Energy bounds for the spin-½ Heisenberg chain with bonds from the substitution A → AB, B → AAB

An infinite chain has spins Sₙ of length ½ (ħ = 1). A bond of type A adds 0.25 Sₙ·Sₙ₊₁ to H, and one of type B adds Sₙ·Sₙ₊₁. The letters are those of the infinite word that A → AB, B → AAB generates. Bound the ground-state energy per site, e.

Bounds are rounded outwards (lower ones down, upper ones up). Gaps come from the printed bounds.

The word begins ABAABABABAABABAABABAABAB. The letter counts transform by [[1, 2], [1, 1]], with leading eigenvalue 1 + √2, so A and B have frequencies 2 − √2 and −1 + √2. Counting longer words in the substituted ones gives theirs likewise. Share each term equally among the windows of three spins that hold it. H is the sum of the windows' operators, so e is at least the mean of their lowest levels.

bonds | frequency | operator | lowest level
AA | 3 − 2√2 | 0.125 S₁·S₂ + 0.125 S₂·S₃ | −0.125
AB | −1 + √2 | 0.125 S₁·S₂ + 0.5 S₂·S₃ | −(5 + 2√13)/32 ≈ −0.3816
BA | −1 + √2 | 0.5 S₁·S₂ + 0.125 S₂·S₃ | −(5 + 2√13)/32 ≈ −0.3816

So e ≥ −0.3376.

On four spins equal shares give −0.3419. Shares may depend on the word, if they still add up along the chain. These optimized and rounded ones do better:

bonds | frequency | operator | lowest level
AAB | 3 − 2√2 | 0.25 S₂·S₃ + 0.5 S₃·S₄ | −(3 + 2√3)/16 ≈ −0.4040
ABA | −1 + √2 | 0 | 0
BAA | 3 − 2√2 | 0.5 S₁·S₂ + 0.25 S₂·S₃ | −(3 + 2√3)/16 ≈ −0.4040
BAB | −4 + 3√2 | 0.5 S₁·S₂ + 0.25 S₂·S₃ + 0.5 S₃·S₄ | −(5 + 2√13)/16 ≈ −0.7632

So e ≥ −0.3239.

On five spins equal shares give −0.3324. These optimized and rounded ones do better:

bonds | frequency | operator | lowest level
AABA | 3 − 2√2 | 0.05 S₂·S₃ + 0.25 S₃·S₄ + 0.05 S₄·S₅ | −(7 + 2√19)/80 ≈ −0.1965
ABAA | 3 − 2√2 | 0.05 S₁·S₂ + 0.25 S₂·S₃ + 0.05 S₃·S₄ | −(7 + 2√19)/80 ≈ −0.1965
ABAB | −4 + 3√2 | 0.05 S₁·S₂ + 0.45 S₂·S₃ + 0.05 S₃·S₄ + 0.05 S₄·S₅ | −0.3771
BAAB | 3 − 2√2 | 0.25 S₁·S₂ + 0.15 S₂·S₃ + 0.15 S₃·S₄ + 0.25 S₄·S₅ | −0.4152
BABA | −4 + 3√2 | 0.05 S₁·S₂ + 0.1 S₂·S₃ + 0.45 S₃·S₄ + 0.05 S₄·S₅ | −0.3804

So e ≥ −0.3225.

From above, cut the chain into blocks in symmetrized ground states, so that cut bonds average to zero. For example, open blocks have ground energies −0.188 for A, −0.750 for B, −0.948 for AAB, −0.808 for ABA and −1.506 for BAB. Optimized cuts give e ≤ −0.3105 for blocks of up to 2 spins, −0.3136 for 4, −0.3150 for 6, −0.3156 for 8, −0.3160 for 10, −0.31633 for 12 and −0.31634 for 14. With up to six, the main blocks are BAAB (86% of the spins) and B (14%). After 8 substitutions A and B become blocks of 985 and 1393 spins that tile the chain with the frequencies of A and B. On them, matrix-product states of bond dimension 16 have energies of at most −311.753 and −441.111, so the mean energy over the mean length gives e ≤ −0.31658.

In the optimized lower bounds below, each window may pass to the next any operator on their common spins, which can beat the shares printed above. A gap is the distance to −0.31658, as a fraction of |e| ≈ 0.31658.

spins | words | equal shares | gap | optimized | gap | time
3 | 3 | −0.3376 | 6.6% | −0.3376 | 6.6% | 0.05 s
4 | 4 | −0.3419 | 8.0% | −0.3239 | 2.3% | 0.09 s
5 | 5 | −0.3324 | 5.0% | −0.3219 | 1.7% | 0.1 s
6 | 6 | −0.332 | 4.9% | −0.31756 | 0.31% | 0.3 s
7 | 7 | −0.329 | 3.9% | −0.31749 | 0.29% | 0.4 s
8 | 8 | −0.328 | 3.6% | −0.31722 | 0.20% | 2 s

Hence −0.31722 ≤ e ≤ −0.31658. The lower bound comes from the optimized windows of eight spins in this table, by a separate certificate that is not printed.